A renormalized lower bound for the spin-½ XXZ chain with a field along x

Each site n ∈ ℤ has a spin Sₙ of length ½ (ħ = 1), and

H = Σₙ [SˣₙSˣₙ₊₁ + SʸₙSʸₙ₊₁ + 0.5 SᶻₙSᶻₙ₊₁ − 0.5 Sˣₙ].

Bound the ground-state energy per site, e, by consistent marginals that a matrix-product tensor compresses.

Bounds are rounded outwards (lower ones down, upper ones up). Gaps come from the printed numbers.

Turning every second spin by π about x makes the summand SˣₙSˣₙ₊₁ − SʸₙSʸₙ₊₁ − 0.5 (SᶻₙSᶻₙ₊₁ + Sˣₙ), and all below is in that frame. Take the matrix-product state with A(↑) = [[6, 0], [0, 0]] and A(↓) = [[1, −4], [4, 1]]. On the entries 11, 12, 22 of a symmetric M, its transfer map M → ΣAMAᵀ is [[37, −8, 16], [4, −15, −4], [16, 8, 1]], with leading eigenvalue 42.90. Contracting with the left and right fixed points [[0.719, −0.030], [−0.030, 0.281]] and [[0.719, 0.030], [0.030, 0.281]] (shown rounded) gives ⟨SˣₙSˣₙ₊₁⟩ = −0.12736, ⟨SʸₙSʸₙ₊₁⟩ = 0.13914, ⟨SᶻₙSᶻₙ₊₁⟩ = 0.13246 and ⟨Sˣₙ⟩ = 0.08050, so e ≤ −0.3729. Bond dimension χ = 48 gives e ≤ −0.3899. The best product state found has −0.2813, which puts the correlation energy at about 0.1086. Gaps to −0.3899, in brackets below, are fractions of that.

Minimizing the energy over density matrices of a window whose left and right marginals agree gives e ≥ −0.62501 on 2 sites (216%), −0.440 on 3 (46%), −0.423 on 4 (30%), −0.411 on 5 (19%), −0.403 on 6 (12%) and −0.403 on 7 (12%), the last in 2 s.

Beyond six sites, keep only ω = (1⊗W⊗1)ρ(1⊗W⊗1)ᵀ, of side 4χ², where W sends the inner spins to the product of their matrices: ↑↑ → [[36, 0], [0, 0]], ↑↓ → [[6, −24], [0, 0]], ↓↑ → [[6, 0], [24, 0]], ↓↓ → [[−15, −8], [8, −15]], and so on. If R and L multiply in one more spin's matrix on the right and on the left, the next length's ω′ ⪰ 0 has tr_right ω′ = (1⊗R)ω(1⊗R)ᵀ and tr_left ω′ = (L⊗1)ω(L⊗1)ᵀ. The state is also averaged over the rotation by π about x, which the six-site ρ must respect. The true state meets all these conditions whatever the tensor, so each entry below is a lower bound on e. A column ends when it stalls, closes the gap or grows costly.

sites | side of ρ | the tensor above | a χ = 3 tensor with energy −0.379 | a χ = 4 tensor with energy −0.3879
8 | 256 | −0.3976 (7.1%), 0.2 s | −0.3976 (7.1%), 0.4 s | −0.3976 (7.1%), 2 s
12 | 4096 | −0.3958 (5.4%), 0.2 s | −0.3937 (3.5%), 1 s | −0.3933 (3.1%), 8 s
16 | 65536 | −0.3956 (5.2%), 0.3 s | −0.3928 (2.7%), 2 s | −0.3924 (2.3%), 16 s
24 | 2²⁴ | −0.3956 (5.2%), 0.4 s | −0.3922 (2.1%), 3 s | −0.3912 (1.2%), 30 s
32 | 2³² | not run | −0.3922 (2.1%), 4 s | not run

Compression leaves a gap of 0.0013 at best in this table, 10 times smaller than the 0.0131 of seven full sites. A random χ = 2 tensor gives −0.401 (10%) on 12 sites. Altogether −0.3912 ≤ e ≤ −0.3899. The lower bound comes from the table's entry for 24 sites and χ = 4, and the upper from the state with χ = 48, by separate certificates that are not printed.

uncertified mean, in the turned frame | optimum on 24 sites, χ = 4 | a trial state of large χ
SˣₙSˣₙ₊₁ | −0.1364 | −0.1344
SʸₙSʸₙ₊₁ | 0.1613 | 0.1618
SᶻₙSᶻₙ₊₁ | 0.1251 | 0.1238
Sˣₙ | 0.0617 | 0.0636